Free energy of a sixteen-vertex model on the square lattice

Each edge of the infinite square lattice is empty (0) or carries a bond (1). A vertex has Boltzmann weight 1 with no bond, two bonds at a right angle, three bonds or four bonds; 3 with one bond or two bonds in line. Bound κ = lim Z^(1/N), where Z sums these weights on a rectangle of N vertices, with the outgoing edges free. The free energy per vertex is −kT ln κ.

Bounds are rounded outwards (lower ones down, upper ones up), and the gaps between them come from the printed numbers.

Let λₙ and μₙ be the growth factors of Z per row on an open strip and on a cylinder, with rows of n vertices. Building Z column by column instead uses a matrix S that is symmetric, because the weights are mirror symmetric. Rayleigh's principle for S, with half of a strip as trial vector, gives κ^(n−m) ≥ λₙ/λₘ for even m < n, and tr Sⁿ gives κⁿ ≤ μₙ for even n (Calkin–Wilf).

Each growth factor is the top eigenvalue of a transfer matrix T, in which a row stands for the n edges that lead to the next. Rows equivalent under spatial symmetry form one class, as do those joined by a slash, which continue alike. Entry (i, j) sums the weights of all rows of class j that can follow one of class i.

With no vertices a row is one free edge, so λ₀ = 2.
Strip of 1, on 0, 1: T = [10 6; 6 6], so λ₁ = 8 + 2√10 ≈ 14.325.
Strip of 2, on 00, 01, 11: T = [52 56 20; 28 48 20; 20 40 20] has the characteristic factor x³ − 120x² + 1728x − 2560, so λ₂ ≈ 103.55.
Cylinder of 2, joined both ways round, on 00, 01, 11: T = [28 24 12; 12 24 12; 12 24 12] has the characteristic factor x² − 64x + 576, so μ₂ = 32 + 8√7 ≈ 53.166.
Strip of 3, on 000, 001, 010, 011, 101, 111: T = [268 296 132 184 76 68; 148 224 92 160 76 68; 132 184 132 184 68 68; 92 160 92 160 68 68; 76 152 68 136 76 68; 68 136 68 136 68 68] maps (31, 22, 22, 18, 16, 15) to (23272, 16656, 16464, 13384, 11880, 11152), so 11880/16 ≤ λ₃ ≤ 16656/22. Numerically, λ₃ ≈ 749.81.
Cylinder of 3, on 000, 001, 011/111: T = [136 216 160; 72 152 160; 40 120 160] has the characteristic factor x² − 448x + 25600, so μ₃ = 224 + 64√6 ≈ 380.77.
Strip of 4, on 0000, 0001, 0010, 0011, 0101, 0110, 0111, 1001, 1011, 1111: T = [1384 1520 1392 976 720 424 624 424 496 232; 760 1184 848 736 608 312 544 424 496 232; 696 848 1120 800 672 424 624 248 480 232; 488 736 800 720 560 312 544 248 480 232; 360 608 672 560 592 312 544 248 480 232; 424 624 848 624 624 424 624 232 464 232; 312 544 624 544 544 312 544 232 464 232; 424 848 496 496 496 232 464 424 496 232; 248 496 480 480 480 232 464 248 480 232; 232 464 464 464 464 232 464 232 464 232] maps (53, 38, 38, 31, 27, 30, 25, 27, 22, 21) to (289256, 206920, 205064, 166760, 146152, 164264, 136776, 148104, 118760, 114376), so 166760/31 ≤ λ₄ ≤ 148104/27. Numerically, λ₄ ≈ 5430.9.
Cylinder of 4, on 0000, 0001, 0011, 0101, 0111/1111: T = [712 1440 928 336 680; 360 992 736 304 680; 232 736 640 272 680; 168 608 544 304 680; 136 544 544 272 680] maps (58, 41, 33, 29, 27) to (159064, 113016, 91000, 79800, 74392), so 159064/58 ≤ μ₄ ≤ 91000/33. Numerically, μ₄ ≈ 2753.7.

Each eigenvalue lies between a Rayleigh quotient and the largest ratio (Tv)ᵢ/vᵢ of a positive vector (Collatz–Wielandt), and what follows uses those enclosures unrounded, or the exact values. The table takes the best m, and gives the least gap so far in ln κ over the estimated entropy, Δ ≈ 1.21 per vertex.
n | m | κ ≥ | κ ≤ | gap/Δ | time
1 | 0 | 7.1622 | – | – | <0.01 s
2 | 0 | 7.1955 | 7.2916 | 1.1% | <0.01 s
3 | 2 | 7.2409 | – | 0.58% | <0.01 s
4 | 2 | 7.2420 | 7.2441 | 0.024% | <0.01 s
5 | 4 | 7.24344 | – | 0.0075% | <0.01 s
6 | 4 | 7.243478 | 7.243533 | 0.00063% | <0.01 s
7 | 6 | 7.243521 | – | 0.00014% | <0.01 s
8 | 6 | 7.2435227 | 7.2435243 | 1.8×10⁻⁵% | <0.01 s
9 | 8 | 7.24352402 | – | 3.2×10⁻⁶% | <0.01 s
10 | 8 | 7.243524059 | 7.243524106 | 5.4×10⁻⁷% | 0.02 s

The trial vector may also weight the states 0, 1 along each side of the strip: (5, 4) lifts √(λ₂/λ₀) from 7.1955 to 7.2389, and (4, 3) lifts √(λ₄/λ₂) from 7.242019 to 7.243490.

Altogether 1.9801078364 ≤ ln κ ≤ 1.9801078430. With all weights raised to the powers 1 ∓ 0.0002, μ₁₀ gives κ ≤ 7.242414974 and κ ≤ 7.244633497. As ln κ is convex in that power, chords to κ ≥ 7.243524059 bound its slope, the mean log weight per vertex: 0.76562 ≤ ⟨ln w⟩ ≤ 0.76576. So the entropy has 1.21434 ≤ ln κ − ⟨ln w⟩ ≤ 1.21449.